Frustrating spins 1 on a triangle of triangles

All 9 sites have spin s = 1. H = Σ J Sᵢ·Sⱼ over 12 bonds:
J = 2 on 1–2, 4–5, 7–8
J = 1 on 1–3, 1–9, 3–4, 4–6, 6–7, 7–9
J = x on 2–3, 5–6, 8–9
As x rises from 0, bound the first point x* at which the ground state's total spin changes.

Bounds are rounded outwards (lower ones down, upper ones up), and the intercepts and slopes of the states' lines are rounded up. Percentages come from the printed bounds.

Write H = A + xB. For x ≤ 0, Lieb–Mattis applies to the sublattices {1,4,7} and {2,3,5,6,8,9}, of spins 3×1 = 3 and 6×1 = 6, so S = 3. Let E be the lowest energy with S = 3, and F that of the other 9 sectors. Certified diagonalization (0.5 s) gives, at x = 0:
S | multiplets | energy ≥ | slope ⟨B⟩ ≤
0 | 232 | −14.045 | 1.404
1 | 603 | −14.420 | 1.624
2 | 750 | −15.275 | 2.073
3 | 672 | −16.273 | 2.688
4 | 468 | −12.999 | 2.794
5 | 258 | −9.201 | 2.831
6 | 111 | −4.914 | 2.802
The 3 sectors left out have energy ≥ 0.330.

Split B into solvable pieces:
  S₂·S₃ ≥ −1×(1 + 1) = −2; likewise S₅·S₆ and S₈·S₉
So B ≥ −3×2 = −6. By Weyl, F ≥ −15.275 − 6x while E's state at x = 0 gives E ≤ −16.272 + 2.688x, so x* ≥ 0.997/8.688 ≥ 0.114.

E and F are concave, so they lie above their chords and below their states' lines ⟨A⟩ + x⟨B⟩. The spin holds while one of E's lines is under F's chords, and has changed once one of F's lines is under E's chords. A coarse scan first finds the spin changed at x = 1, so start there.
x = 1: E ≥ −13.821 with line −15.856 + 2.037x, and F ≥ −15.14 (S = 0) with line −11.744 − 3.395x.
  −16.272 + 2.688x minus F's chord is −0.997 at 0 and 1.556 at 1, so x* ≥ 1×0.997/2.553 ≥ 0.39.
  −11.744 − 3.395x minus E's chord is 4.529 at 0 and −1.318 at 1, so x* ≤ 1×4.529/5.847 ≤ 0.78.
x = 0.5: E ≥ −14.972 with line −16.218 + 2.494x, and F ≥ −14.581 (S = 2) with line −14.952 + 0.744x.
  [0, 0.5] is safe: at worst, at 0.5, −14.971 < −14.581.
  −16.218 + 2.494x minus F's chord is −0.39 at 0.5 and 1.416 at 1, so x* ≥ 0.5 + 0.5×0.39/1.806 ≥ 0.60.
  −14.952 + 0.744x minus E's chord is 0.392 at 0.5 and −0.387 at 1, so x* ≤ 0.5 + 0.5×0.392/0.779 ≤ 0.76.
x = 0.7: E ≥ −14.486 with line −16.137 + 2.361x, and F ≥ −14.469 (S = 2) with line −14.743 + 0.393x.
  [0.5, 0.7] is safe: at worst, at 0.7, −14.484 < −14.469.
  −16.137 + 2.361x minus F's chord is −0.0153 at 0.7 and 1.364 at 1, so x* ≥ 0.7 + 0.3×0.0153/1.3793 ≥ 0.7033.
  −14.743 + 0.393x minus E's chord is 0.0181 at 0.7 and −0.529 at 1, so x* ≤ 0.7 + 0.3×0.0181/0.5471 ≤ 0.7100.
x = 0.715: E ≥ −14.45 with line −16.1292 + 2.3486x, and F ≥ −14.4629 (S = 2) with line −14.7262 + 0.3684x.
  −16.1292 + 2.3486x minus F's chord is −0.01618 at 0.7 and 0.012949 at 0.715, so x* ≥ 0.7 + 0.015×0.01618/0.029129 ≥ 0.7083.
  −14.7262 + 0.3684x minus E's chord is 0.01768 at 0.7 and −0.012794 at 0.715, so x* ≤ 0.7 + 0.015×0.01768/0.030474 ≤ 0.7088.

So 0.7083 ≤ x* ≤ 0.7088. The width is 0.071% of the lower end, and Weyl's bound reached 16% of that end. To first order in x, S = 2 would cross at (−15.275 + 16.273)/(2.688 − 2.073) ≈ 1.62. Classical spins start to cant near 0.667. Further diagonalization finds a ground state with S = 2 at x = 0.711; S = 0 at x = 1, 1.5, 2, 3, 5 and 10.